Free energy of the Ising model with couplings of both signs in a field on the square lattice with two types of bond

The infinite square lattice has sites A, B, C and D in each cell (x,y). With a bare letter meaning cell 0, the bonds of type 1 are the translates of A–B, A–C, B–D and C–D; those of type 2 are the translates of A–B(−1,0), A–C(0,−1), B–D(0,−1) and C–D(−1,0). Each site has a spin + or −, and δᵢⱼ is 1 for equal spins and 0 otherwise, while uᵢ is 1 for + and 0 for −. The Boltzmann weight has a factor (1/5)^δᵢⱼ for each bond of type 1, (11/10)^δᵢⱼ for each bond of type 2 and (3/2)^uᵢ for each site. Up to a shift of the energy's zero, that is H = −ΣJσᵢσⱼ − hΣσᵢ with βJ₁ = −0.805, βJ₂ = 0.048 and βh = 0.203. Z sums these weights on a box of N sites with free boundaries. Bound p = lim (ln Z)/N, which is −βf per site.

Bounds are rounded outwards (lower ones down, upper ones up). Gaps and percentages come from the printed numbers.

Label sublattices by x + y mod 2, and give the states +, − independent probabilities (27/28, 1/28) on A₀, B₁, C₁ and D₀; (1/16, 15/16) on A₁, B₀, C₀ and D₁. By Gibbs–Bogoliubov, p is at least any state's entropy plus its mean log weight, here 0.1939 + (3/32) ln(1/5) + 0.9070 ln(11/10) + 0.5134 ln(3/2), so p ≥ 0.3376.

Order the sites by y, then x, then letter, and write the weight as a product of one factor W per site, which depends on that site and on a few earlier ones, its shield. Summing over the last site turns its W into a number R(shield), and so on backwards, so each site multiplies Z by between min R and max R. Moving a positive factor from some sites in one W to their translates in another leaves p unchanged, and can make R more even. Each site is numbered 0, and its shield 1, 2, … is the first k of its list.
A: B(−1,0), C(0,−1), D(−1,0), D(0,−1), C(1,−1), D(1,−1), C(2,−1), C(−1,0), D(2,−1)
B: A, D(0,−1), D(−1,0), C(1,−1), D(1,−1), C(2,−1), D(2,−1), C(−1,0), C(3,−1)
C: A, D(−1,0), B, C(1,−1), D(1,−1), C(−1,0), C(2,−1), D(2,−1), D(−2,0)
D: C, B, C(1,−1), D(1,−1), D(−1,0), C(2,−1), C(−1,0), D(2,−1), D(−2,0)

With nothing moved, only the sites that interact with site 0 matter.
A: W = (11/10)^(δ₀₁ + δ₀₂) · (3/2)^u₀, so R(++) = 363/200 + 1 = 563/200, R(+−) = R(−+) = 33/20 + 11/10 = 11/4, R(−−) = 3/2 + 121/100 = 271/100.
B: W = (1/5)^δ₀₁ · (11/10)^δ₀₂ · (3/2)^u₀, so R(++) = 33/100 + 1 = 133/100, R(+−) = 3/10 + 11/10 = 7/5, R(−+) = 33/20 + 1/5 = 37/20, R(−−) = 3/2 + 11/50 = 43/25.
C: W = (1/5)^δ₀₁ · (11/10)^δ₀₂ · (3/2)^u₀, so R(++) = 33/100 + 1 = 133/100, R(+−) = 3/10 + 11/10 = 7/5, R(−+) = 33/20 + 1/5 = 37/20, R(−−) = 3/2 + 11/50 = 43/25.
D: W = (1/5)^(δ₀₁ + δ₀₂) · (3/2)^u₀, so R(++) = 3/50 + 1 = 53/50, R(+−) = R(−+) = 3/10 + 1/5 = 1/2, R(−−) = 3/2 + 1/25 = 77/50.
Hence 271/100 × 133/100 × 133/100 × 1/2 ≤ e^(4p) ≤ 563/200 × 37/20 × 37/20 × 77/50, and 0.218 ≤ p ≤ 0.675.

At k = 2, move factors from 1 of B to 0 of A; 1 of C to 0 of A; 2 of D to 0 of B and 1 of D to 0 of C.
A: W = (11/10)^(δ₀₁ + δ₀₂) · (3/2)^u₀ · (6/7)^(2u₀), so R(++) = 1.333 + 1 = 2.333, R(+−) = R(−+) = 1.212 + 1.100 = 2.312, R(−−) = 1.102 + 1.210 = 2.312.
B: W = (1/5)^δ₀₁ · (11/10)^δ₀₂ · (3/2)^u₀ · (7/6)^u₁ · (5/6)^u₀, so R(++) = 77/240 + 7/6 = 119/80, R(+−) = R(−+) = 7/24 + 77/60 = 63/40, R(−−) = 5/4 + 11/50 = 147/100.
C: W = (1/5)^δ₀₁ · (11/10)^δ₀₂ · (3/2)^u₀ · (7/6)^u₁ · (5/6)^u₀, so R(++) = 77/240 + 7/6 = 119/80, R(+−) = R(−+) = 7/24 + 77/60 = 63/40, R(−−) = 5/4 + 11/50 = 147/100.
D: W = (1/5)^(δ₀₁ + δ₀₂) · (3/2)^u₀ · (6/5)^(u₁ + u₂), so R(++) = 54/625 + 36/25 = 954/625, R(+−) = R(−+) = 9/25 + 6/25 = 3/5, R(−−) = 3/2 + 1/25 = 77/50.
Hence, rounding outwards, 2.312 × 147/100 × 147/100 × 3/5 ≤ e^(4p) ≤ 2.334 × 63/40 × 63/40 × 77/50, and 0.274 ≤ p ≤ 0.547.

At k = 3, move factors from 1,2 of C to 0,3 of A; 1,3 of C to 1,0 of B; 1,2 of D to 0,3 of C; 1 of B to 0 of A; 1 of C to 0 of A; 3 of C to 0 of B; 2 of D to 0 of B and 1 of D to 0 of C.
A: W = (11/10)^(δ₀₁ + δ₀₂) · (3/2)^u₀ · (19/20)^δ₀₃ · (4/5)^u₀ · (7/8)^u₀, so R(+++) = 1.207 + 1 = 2.207, R(++−) = 1.271 + 0.950 = 2.221, R(+−+) = R(−++) = 1.097 + 1.100 = 2.197, R(+−−) = R(−+−) = 1.155 + 1.045 = 2.200, R(−−+) = 0.998 + 1.210 = 2.208, R(−−−) = 1.050 + 1.150 = 2.200.
B: W = (1/5)^δ₀₁ · (11/10)^δ₀₂ · (3/2)^u₀ · (5/9)^δ₀₁ · (5/4)^u₁ · (19/18)^u₀ · (29/35)^u₀, so R(+++) = R(++−) = 0.200 + 1.250 = 1.450, R(+−+) = R(+−−) = 0.182 + 1.375 = 1.557, R(−++) = R(−+−) = 1.443 + 0.111 = 1.554, R(−−+) = R(−−−) = 1.312 + 0.122 = 1.434.
C: W = (1/5)^δ₀₁ · (11/10)^δ₀₂ · (3/2)^u₀ · (20/19)^δ₁₂ · (9/5)^δ₁₃ · (23/9)^δ₀₃ · (8/7)^u₁ · (18/19)^u₃ · (29/35)^u₀, so R(+++) = 3.485, R(++−) = 3.403, R(+−+) = 3.382, R(+−−) = 3.497, R(−++) = 3.310 + 0.189 = 3.499, R(−+−) = 2.461 + 0.920 = 3.381, R(−−+) = 3.387, R(−−−) = 3.420.
D: W = (1/5)^(δ₀₁ + δ₀₂) · (3/2)^u₀ · (9/23)^δ₁₂ · (35/29)^(u₁ + u₂), so R(+++) = R(++−) = 0.0342 + 0.5700 = 0.6042, R(−−+) = R(−−−) = 0.58696 + 0.01565 ≈ 0.6026, and otherwise R = 0.6034.
Hence, rounding outwards, 2.197 × 1.434 × 3.380 × 0.6026 ≤ e^(4p) ≤ 2.221 × 1.558 × 3.500 × 0.6042, and 0.464 ≤ p ≤ 0.498.

Next, arbitrary moved factors are optimized for each side separately, the lower one by a local search. The upper bound is then the Markov entropy decomposition, which replaces the entropy per site by that of a site given its shield. Gaps are relative to Δ = p − 0.1388, the gain over uniformly random states, which is 0.344 at the midpoint of the best bounds.
k | shield states | p ≥ | p ≤ | gap/Δ | time
2 | 16 | 0.349 | 0.545 | 57% | 0.07 s
3 | 32 | 0.471 | 0.493 | 6.4% | 0.1 s
4 | 64 | 0.4809 | 0.4840 | 0.90% | 0.09 s
5 | 128 | 0.48219 | 0.48271 | 0.15% | 0.1 s
6 | 256 | 0.48233 | 0.48258 | 0.073% | 0.2 s
7 | 512 | 0.482420 | 0.482487 | 0.019% | 0.2 s
8 | 1,024 | 0.482433 | 0.482475 | 0.012% | 0.9 s
9 | 2,048 | 0.482443 | 0.482464 | 0.0061% | 4 s

The Bethe approximation, 0.4380, lies 13% of Δ below the best lower bound. At k = 7, the upper bound is 0.675 with nothing moved, 0.5445 with one-site factors, 0.482584 with pairs, 0.482489 with triples and 0.482487 with four-site factors, as with all factors.

The local distribution that attains the k = 9 upper bound has, uncertified, ⟨δᵢⱼ⟩ = 0.102 on type 1, ⟨δᵢⱼ⟩ = 0.540 on type 2 and ⟨uᵢ⟩ = 0.514, against 0.094, 0.907 and 0.513 in the product state. With the weight (3/2)^(uᵢ) changed to w^(uᵢ), w = 150/101 gives p ≤ 0.477352 and w = 303/200 gives p ≤ 0.487580. As p is convex in ln w, with slope ⟨uᵢ⟩, chords to p ≥ 0.482443 prove 0.5116 ≤ ⟨uᵢ⟩ ≤ 0.5163, averaged over sites.